The transverse-field Ising model on an 8-site fragment of the honeycomb lattice, at Γ = 4

With Pauli matrices on 8 sites, H = C − Γ Σ Xᵢ and C = Σ J ZᵢZⱼ over 7 bonds:
J = 1 on 2–3, 6–7
J = −1 on 1–2, 2–5, 3–6, 4–7, 7–8
Bound the lowest energy E₀.

Bounds are rounded outwards (lower ones down, upper ones up), and the values g(b) are rounded down before they are summed. Errors come from the printed bounds.

C is least, −7, in 2 configurations, such as {3,6} down. So −7 − 8×4 = −39 ≤ E₀ ≤ −32, the energy with every X = 1. Give each site half of its bonds' energy, of size at most ½Σ|J|. Xᵢ anticommutes with that, so E₀ ≥ −4×√(4² + 0.5²) − 2×√(4² + 1²) − 2×√(4² + 1.5²) ≥ −32.915.

No off-diagonal element is positive, so E₀ ≥ min Hψ/ψ over configurations, for any ψ > 0 (Barta). Take ψ = r^(C/2) with r = 0.884. If flipping site i raises C by 2bᵢ, then Hψ/ψ = Σ g(bᵢ) with g(b) = −b/2 − 4×0.884ᵇ, which is at least −4.264 at b = 3, −4.126 at 2, −4.036 at 1, −4 at 0, −4.025 at −1, −4.119 at −2, −4.291 at −3. The worst configuration at each value of C:
C | configurations | down spins of the worst | Hψ/ψ
−7 | 2 | {3,6} | 2g(3) + 2g(2) + 4g(1) ≥ −32.924
−5 | 14 | {1,3,6} | g(3) + 2g(2) + 4g(1) + g(−1) ≥ −32.685
−3 | 42 | {1,3,5,6} | g(3) + 2g(2) + 2g(1) + 3g(−1) ≥ −32.663
−1 | 70 | {2,3,6} | g(3) + g(2) + 2g(1) + g(0) + 2g(−1) + g(−3) ≥ −32.803
1 | 70 | {1,5,6} | g(3) + 2g(1) + g(0) + 2g(−1) + g(−2) + g(−3) ≥ −32.796
3 | 42 | {2,3} | 3g(1) + 2g(−1) + 2g(−2) + g(−3) ≥ −32.687
5 | 14 | {2,3,6,7} | 2g(0) + 4g(−1) + 2g(−3) ≥ −32.682
7 | 2 | {1,5,6,7} | 4g(−1) + 2g(−2) + 2g(−3) ≥ −32.92
So Barta's bound is E₀ ≥ −32.924.

The eigenvector certifies −32.43970 ≤ E₀ ≤ −32.43969. It has mean X ≈ 0.99, and weight ≈ 0.019 on the 2 minima of C. Optimized Barta and Rayleigh bounds, with sizes counted after symmetry, and errors from that upper end relative to the 0.43969 that it gains below −32:
  log ψ ∝ C (1 parameter): −32.921 (109%) and −32.4377 (0.45%)
  a weight per bond (3 parameters): −32.901 (105%) and −32.4377 (0.45%)
  + ZᵢZⱼ at distance 2 (6 parameters): −32.477 (8.5%) and −32.43967 (<0.01%)
  + all ZᵢZⱼ (10 parameters): −32.455 (3.5%) and −32.43969 (<0.01%)
  + any function of each bᵢ (11 parameters): −32.4424 (0.62%) and −32.43969 (<0.01%)
Minimizing ⟨H⟩ subject only to ⟨O†O⟩ ≥ 0 needs no enumeration. It gives −32.4437 (0.91%; 33 moments) with O spanned by 1 and single Paulis, −32.4437 (0.91%; 48 moments) with bond ZZ too and −32.43972 (<0.01%; 166 moments) with all bond strings.

The two simple lower bounds at other fields, each retuned:
Γ | anticommutation ≥ | r | Barta ≥ | E₀ ≤
0.25 | −7.34 | 0.39 | −7.50 | −7.17
1 | −10.91 | 0.653 | −11.03 | −9.88
3 | −25.20 | 0.85 | −25.22 | −24.58
10 | −80.38 | 0.9513 | −80.38 | −80.17